Kerr modes with pair creation on an infinite sawtooth chain

The a are boson annihilation operators, with no limit on the numbers n = a†a. H is the sum of h over all shifts of the site numbers by multiples of 2. Enclose the ground-state energy per cell, e₀, for
  (a) h = −2a₁†a₁ − 8a₂†a₂ + a₁†²a₁² + a₂†²a₂² − (3a₁a₂ + 2a₁a₃ + 4a₁² + 2a₂a₃ + 2a₂² + h.c.)
  (b) h = −2a₁†a₁ + a₁†²a₁² + a₂†²a₂² − (6a₁a₂ + 4a₁a₃ + 3a₁² + 4a₂a₃ + 3a₂² + h.c.)
  (c) h = a₁†a₁ − 8a₂†a₂ + a₁†²a₁² + 3a₂†²a₂² − (2a₁a₂ + 6a₁a₃ + 8a₁² + 4a₂a₃ + 6a₂² + h.c.)
  (d) h = −4a₁†a₁ + a₁†²a₁² + a₂†²a₂² − (4a₁a₂ + 4a₁a₃ + 4a₁² + 2a₂a₃ + 3a₂² + h.c.)

Bounds are rounded outwards (lower ones down, upper ones up). Percentages come from the rounded numbers as printed.

(a) With |A|² = A†A, put each term that changes the n's into a square:
  3|a₁ − a₂†|² = 3 + 3a₁†a₁ + 3a₂†a₂ − (3a₁a₂ + h.c.)
  2|a₁ − a₃†|² = 2 + 2a₁†a₁ + 2a₃†a₃ − (2a₁a₃ + h.c.)
  2|a₂ − a₃†|² = 2 + 2a₂†a₂ + 2a₃†a₃ − (2a₂a₃ + h.c.)
  (4/9)|−9 + a₁²|² = 36 + (4/9)a₁†²a₁² − (4a₁² + h.c.)
  (1/4)|−8 + a₂²|² = 16 + (1/4)a₂†²a₂² − (2a₂² + h.c.)
Since a†²a² = n(n − 1), what is left, up to shifts, is −59 and a function of each whole number n:
  (5/9)n₁(n₁ − 1) − 11n₁ ≥ −60, at n₁ = 10
  (3/4)n₂(n₂ − 1) − 13n₂ ≥ −63, at n₂ = 9
The squares are nonnegative, so adding all this gives e₀ ≥ −182.

For an upper bound, take coherent states with α = (3, 3) in every cell, which replace each a and a† by its α. Then ⟨h⟩ = −2·9 − 8·9 + 81 + 81 − 6·9 − 4·9 − 8·9 − 4·9 − 4·9 = −162.

Hence −182 ≤ e₀ ≤ −162, a gap of 12% of the trial energy's depth below the vacuum (at 0).

(b) Take
  6|a₁ − a₂†|² = 6 + 6a₁†a₁ + 6a₂†a₂ − (6a₁a₂ + h.c.)
  4|a₁ − a₃†|² = 4 + 4a₁†a₁ + 4a₃†a₃ − (4a₁a₃ + h.c.)
  (1/3)|4a₂ − 3a₃†|² = 3 + (16/3)a₂†a₂ + 3a₃†a₃ − (4a₂a₃ + h.c.)
  (1/4)|−12 + a₁²|² = 36 + (1/4)a₁†²a₁² − (3a₁² + h.c.)
  (1/3)|−9 + a₂²|² = 27 + (1/3)a₂†²a₂² − (3a₂² + h.c.)
What is left, up to shifts, is −76 and
  (3/4)n₁(n₁ − 1) − 19n₁ ≥ −130, at n₁ = 13
  (2/3)n₂(n₂ − 1) − (34/3)n₂ ≥ −54, at n₂ = 9
So e₀ ≥ −260.

For an upper bound, take coherent states with α = (3.5, 3) in every cell. Then ⟨h⟩ = −2·12.25 + 150.0625 + 81 − 12·10.5 − 8·12.25 − 6·12.25 − 8·10.5 − 6·9 = −228.9375.

Hence −260 ≤ e₀ ≤ −228.9375, a gap of 14% of the trial energy's depth below the vacuum (at 0).

(c) Take
  |a₁ − 2a₂†|² = 4 + a₁†a₁ + 4a₂†a₂ − (2a₁a₂ + h.c.)
  6|a₁ − a₃†|² = 6 + 6a₁†a₁ + 6a₃†a₃ − (6a₁a₃ + h.c.)
  2|2a₂ − a₃†|² = 2 + 8a₂†a₂ + 2a₃†a₃ − (4a₂a₃ + h.c.)
  (2/3)|−12 + a₁²|² = 96 + (2/3)a₁†²a₁² − (8a₁² + h.c.)
  (6/5)|−5 + a₂²|² = 30 + (6/5)a₂†²a₂² − (6a₂² + h.c.)
What is left, up to shifts, is −138 and
  (1/3)n₁(n₁ − 1) − 14n₁ ≥ −154, at n₁ = 21
  (9/5)n₂(n₂ − 1) − 20n₂ ≥ −66, at n₂ = 6
So e₀ ≥ −358.

For an upper bound, take coherent states with α = (4, 2.2) in every cell. Then ⟨h⟩ = 16 − 8·4.84 + 256 + 3·23.4256 − 4·8.8 − 12·16 − 16·16 − 8·8.8 − 12·4.84 = −308.1232.

Hence −358 ≤ e₀ ≤ −308.1232, a gap of 16% of the trial energy's depth below the vacuum (at 0).

(d) Take
  (1/3)|3a₁ − 4a₂†|² = 16/3 + 3a₁†a₁ + (16/3)a₂†a₂ − (4a₁a₂ + h.c.)
  4|a₁ − a₃†|² = 4 + 4a₁†a₁ + 4a₃†a₃ − (4a₁a₃ + h.c.)
  (1/6)|4a₂ − 3a₃†|² = 3/2 + (8/3)a₂†a₂ + (3/2)a₃†a₃ − (2a₂a₃ + h.c.)
  (1/3)|−12 + a₁²|² = 48 + (1/3)a₁†²a₁² − (4a₁² + h.c.)
  (3/7)|−7 + a₂²|² = 21 + (3/7)a₂†²a₂² − (3a₂² + h.c.)
What is left, up to shifts, is −479/6 and
  (2/3)n₁(n₁ − 1) − (33/2)n₁ ≥ −221/2, at n₁ = 13
  (4/7)n₂(n₂ − 1) − 8n₂ ≥ −32, at n₂ = 7
So e₀ ≥ −667/3 ≥ −222.3334.

For an upper bound, take coherent states with α = (3.5, 2.5) in every cell. Then ⟨h⟩ = −4·12.25 + 150.0625 + 39.0625 − 8·8.75 − 8·12.25 − 8·12.25 − 4·8.75 − 6·6.25 = −198.375.

Hence −222.3334 ≤ e₀ ≤ −198.375, a gap of 12% of the trial energy's depth below the vacuum (at 0).